A two-dimensional exciton with Rashba coupling in both bands

In effective atomic units, H = ½p² + (σ_xp_y − σ_yp_x) − 0.2(τ_xp_y − τ_yp_x) − 1/r describes the relative motion at zero total momentum, with Pauli matrices σ and τ for the two carriers and no exchange. Enclose E, the lowest level with J_z = L_z + (σ_z + τ_z)/2 = 2, in the 2D continuum.

Bounds are rounded outwards (lower ones down, upper ones up), and each ε up to which W ≥ 0 is proved is rounded down. Gaps and percentages come from the printed numbers.

Without the attraction, H₀ has the lowest band ½p² − √((1.2p_y)² + (1.2p_x)²). Its minimum is at |p| = 1.2, where the energy is E₀ = −1.2²/2 = −0.72.

Absorbing the coupling into a matrix gauge field costs at most (1.44 + 1.44)/2, so the diamagnetic inequality gives E ≥ −2 − 1.44 = −3.44. Giving 0.175p² to the attraction puts its lowest level in this sector, n = 3/2, at −(2/9)/0.35. Then the band of H₀ − 0.175p² starts at −1.2²/1.3 = −72/65. Together, E ≥ −1.7427. From above, the trial function r e^(−λr) with n, m, spin = 3/2, 1, ↑↑ has ⟨H⟩ = 0.5λ² − (2/3)λ, and λ = 0.67 gives E ≤ −0.2222.

To prove E ≥ ε, show that H − ε has no negative eigenvalue. For a share t of the kinetic energy, write H − ε = [t(p² + λ²)/2 − 1/r] + W. The bracket is diagonal in the Sturmians, which are Coulomb functions with the common exponent λ and ⟨1/r⟩ = 1. Its entries are tλn − 1, with n = radial nodes + |m| + ½, so only the first few are negative. If W ≥ 0, then W ≥ WP(PWP)⁻¹PW for any projector P (Aronszajn), and with P on a few Sturmians that leaves a finite matrix. For one function φ, with w = ⟨s, Wφ⟩ on each Sturmian s, the determinant changes sign, so that one negative eigenvalue is lifted, if ⟨φ, Wφ⟩ + Σw²/(tλn − 1) < 0. Sturmians left out of a table have w = 0.

Take t = 0.281, λ = 1.8 and ε = −1.47. Then the band of H₀ − 0.1405p² starts at −1.2²/1.438 = −720/719. That is at least ε + tλ²/2 = −1.01478, so W ≥ 0. For the single Sturmian φ with n, m, spin = 3/2, 1, ↑↑,
  Wφ = [1.9413/r − 0.15 + (σ_xp_y − σ_yp_x) − 0.2(τ_xp_y − τ_yp_x)]φ.
The table has each operator's element between s and φ at λ = 1. By scaling, w is their sum with the weights −0.15/1.8 ≈ −0.083333, 1 and −0.2, plus 1.9413 for s = φ.
s (n, m, spin) | overlap | σ_xp_y − σ_yp_x | τ_xp_y − τ_yp_x | w | tλn − 1 | w²/(tλn − 1)
3/2, 1, ↑↑ | 3/2 | 0 | 0 | 1.816 | −0.2413 | −13.67
5/2, 1, ↑↑ | −√3/2 | 0 | 0 | 0.07217 | 0.2645 | 0.01969
5/2, 2, ↑↓ | 0 | 0 | √3 | −0.3464 | 0.2645 | 0.4537
5/2, 2, ↓↑ | 0 | √3 | 0 | 1.732 | 0.2645 | 11.34
The last column and ⟨φ, Wφ⟩ = 1.816 add up to −0.041 < 0. That lifts the bracket's only negative entry, so E ≥ −1.47.

Now P takes all Sturmians with n ≤ N. The upper bound is Rayleigh–Ritz's in the same shells, with its own λ, and both are checked in interval arithmetic.
N | functions | λ | t | lower | upper | gap/binding | seconds, given λ
3/2 | 1 | 1.7 | 0.3 | −1.47 | −0.2 | 2.3 | 0.008
5/2 | 4 | 1.6 | 0.267 | −1.326 | −1.05 | 0.50 | 0.009
7/2 | 8 | 1.6 | 0.253 | −1.290 | −1.235 | 0.10 | 0.009
11/2 | 16 | 1.6 | 0.246 | −1.2719 | −1.2676 | 0.0078 | 0.009
15/2 | 24 | 1.6 | 0.246 | −1.27038 | −1.27008 | 5.5e-4 | 0.01
21/2 | 36 | 1.6 | 0.246 | −1.2702741 | −1.2702695 | 8.4e-6 | 0.01
29/2 | 52 | 1.6 | 0.24 | −1.270272570 | −1.270272553 | 3.1e-8 | 0.01
The binding energy obeys 0.550272553 ≤ E₀ − E ≤ 0.550272570, and relative gaps use its lower end. The earlier lower bounds fall short of the best upper one by 394% (diamagnetic inequality), 86% (shared kinetic energy) and 36% (one-function projection).

Perturbation theory from −2/9 adds −2.08 (|m| = 2) at second order. Its total, −2.30, is below the best lower bound by 187% of the binding energy.

At N = 15/2 and λ = 1.6, a small t leaves more Sturmians with tλn < 1, and a large t makes W ≥ 0 fail sooner:
t | 1/(tλ) | W ≥ 0 is proved up to ε = | lower
0.02 | 31.3 | −0.7603 | none found
0.06 | 10.4 | −0.8428 | none found
0.1 | 6.25 | −0.9280 | −1.2732
0.246 | 2.54 | −1.2698 | −1.27038
0.49 | 1.28 | −2.0390 | −2.040

The best Ritz function's moments (uncertified), with the first trial's in brackets, are ⟨1/r⟩ ≈ 0.744 (0.447), ⟨r⟩ ≈ 1.68 (2.99), ⟨σ_xp_y − σ_yp_x⟩ ≈ −1.52 (0), ⟨τ_xp_y − τ_yp_x⟩ ≈ 1.39 (0), ⟨σ_z⟩ ≈ 0.102 (1.00) and ⟨σ·τ⟩ ≈ −0.816 (1.00). The weights of abs(m) = 1, 2 and 3 are 0.3933, 0.4672 and 0.1395.

Varying a factor on the coupling:
factor | E₀ | binding at least | at most
0.3 | −0.0648 | 0.29624 | 0.29626
0.7 | −0.3528 | 0.44171 | 0.44172
1 | −0.72 | 0.55027 | 0.55028
1.4 | −1.4112 | 0.69004 | 0.69011

The sector's lowest level of H + g(σ_xp_y − σ_yp_x) is concave in g, and its slope is the mean ⟨σ_xp_y − σ_yp_x⟩. So the chords between lower bounds at ±g and E ≤ −1.270272553 enclose that mean.
g | lower at g | lower at −g | mean ≥ | ≤
0.3 | −1.769075916 | −0.858086622 | −1.67 | −1.37
0.03 | −1.316256499 | −1.225154220 | −1.533 | −1.503
0.003 | −1.274832012 | −1.265721783 | −1.5199 | −1.5169